Cluster expansion of a lattice gas on the two-leg ladder: how to share the energy among clusters

The infinite two-leg ladder consists of the integer points (x, y) with y = 0 or 1, with metric R² = x² + y². Each site has an occupation n = 0 or 1, and H = Σ V nᵢnⱼ + Σ W nᵢnⱼnₖ − Σ μ nᵢ, counting each pair once, with couplings labelled by symmetry class. W acts on every image of the right triangle (0,0), (1,0), (0,1) (2 per site).

class | R² | example | pairs per site
1 | 1 | (0,0) to (1,0) | 1
1′ | 1 | (0,0) to (0,1) | 1/2

Bound the ground-state energy per site, E₀, for (V₁, V₁′, W, μ) = (6, −5, −1, 3), (4, 4, 1, 11) and (4, 1, 1, 12).

With spatial averages θ = ⟨n⟩, P = ⟨nᵢnⱼ⟩ and T = ⟨nᵢnⱼnₖ⟩, the energy per site is E = V₁P₁ + (1/2)V₁′P₁′ + 2WT − μθ. If a cluster's energy ε averages to E over its symmetry images, then E₀ ≥ min ε. Equal shares divide each coefficient by the number of such terms in the cluster. Optimized shares, from a linear program, move weight between terms that are congruent under the lattice's symmetries. Consistent marginals also allow differences of congruent products that are not in H, which average to zero too. Every bound is checked exactly on all states. The clusters need not be nested, and a site's letter also stands for its value.

sites | cluster | terms in θ, P₁, P₁′, T | states up to symmetry
4 | a (0,0), b (1,0), c (0,1), d (1,1) | 4, 2, 2, 4 | 7
6 | a (0,0), b (1,0), c (2,0), d (0,1), e (1,1), f (2,1) | 6, 4, 3, 8 | 24
8 | a (−1,0), b (0,0), c (1,0), d (2,0), e (−1,1), f (0,1), g (1,1), k (2,1) | 8, 6, 4, 12 | 76
10 | a (−1,0), b (0,0), c (1,0), d (2,0), e (3,0), f (−1,1), g (0,1), k (1,1), l (2,1), m (3,1) | 10, 8, 5, 16 | 288
12 | a (−2,0), b (−1,0), c (0,0), d (1,0), e (2,0), f (3,0), g (−2,1), k (−1,1), l (0,1), m (1,1), o (2,1), p (3,1) | 12, 10, 6, 20 | 1072

The 4-site cluster can be checked by hand. The table below lists its states up to symmetry, with their sums of the terms in θ, P₁, P₁′, T, and their energies.
For (6, −5, −1, 3), equal shares for (θ, P₁, P₁′, T) are (−3/4, 3, −5/4, −1/2), which gives ε₁ ≥ −11/4.
For (4, 4, 1, 11), equal shares are (−11/4, 2, 1, 1/2), which gives ε₂ ≥ −11/2.
For (4, 1, 1, 12), equal shares are (−3, 2, 1/4, 1/2), which gives ε₃ ≥ −25/4.

abcd | sums of its terms | 4ε₁ | 4ε₂ | 4ε₃
0000 | 0, 0, 0, 0 | 0 | 0 | 0
0001 | 1, 0, 0, 0 | −3 | −11 | −12
0011 | 2, 1, 0, 0 | 6 | −14 | −16
0101 | 2, 0, 1, 0 | −11 | −18 | −23
0110 | 2, 0, 0, 0 | −6 | −22 | −24
0111 | 3, 1, 1, 1 | −4 | −19 | −25
1111 | 4, 2, 2, 4 | −6 | −12 | −22

For (6, −5, −1, 3), take particles only where x ≡ 0 mod 2 (4-site cell). Its moments (θ, P₁, P₁′, T) are (1/2, 0, 1/2, 0), so E₀ ≤ −11/4. The table gives a lowest state of each cluster under equal shares, and its lower bounds. Gaps, in brackets, are relative to the ordering energy (a uniformly random configuration’s energy minus this one’s), −7/8 + 11/4 = 15/8. Consistent marginals gain nothing over optimized shares on these clusters. An entry “same” repeats the bound to its left.

sites | lowest state | equal | optimized
4 | 0101 | −11/4 | same
6 | 101101 | −11/3 (49%) | −11/4
8 | 10111011 | −67/24 (2.2%) | −11/4
10 | 1010110101 | −33/10 (29%) | −11/4
12 | 101011101011 | −43/15 (6.2%) | −11/4

So E₀ = −11/4. On 6 sites equal shares pick 101101, which, averaged over the cluster's symmetries, gives ⟨be⟩ = 0 but ⟨ad⟩ = 1, although these are congruent.

For (4, 4, 1, 11), take particles only where x + y ≡ 0 mod 2 (4-site cell). Its moments are (1/2, 0, 0, 0), so E₀ ≤ −11/2. Gaps, in brackets, are relative to the ordering energy, −15/4 + 11/2 = 7/4. Consistent marginals gain nothing over optimized shares on these clusters.

sites | lowest state | equal | optimized
4 | 0110 | −11/2 | same
6 | 101101 | −6 (29%) | −11/2
8 | 10111101 | −67/12 (4.8%) | −11/2
10 | 1010111011 | −113/20 (8.6%) | −11/2
12 | 101011110101 | −17/3 (9.5%) | −11/2

So E₀ = −11/2.

For (4, 1, 1, 12), take vacancies only at (0,1), with period (2,0) (4-site cell). Its moments are (3/4, 1/2, 1/2, 1/4), so E₀ ≤ −25/4. Gaps, in brackets, are relative to the ordering energy, −37/8 + 25/4 = 13/8. Consistent marginals gain nothing over optimized shares on these clusters.

sites | lowest state | equal | optimized
4 | 0111 | −25/4 | same
6 | 101101 | −23/3 (87%) | −25/4
8 | 10111101 | −85/12 (51%) | −25/4
10 | 1010111011 | −139/20 (43%) | −25/4
12 | 101011110101 | −41/6 (36%) | −25/4

So E₀ = −25/4. On 6 sites equal shares pick 101101, which gives ⟨b⟩ = 0 but ⟨a⟩ = 1.

The linear programs for the two largest clusters took 0.1 s on 10 sites and 0.8 s on 12 sites.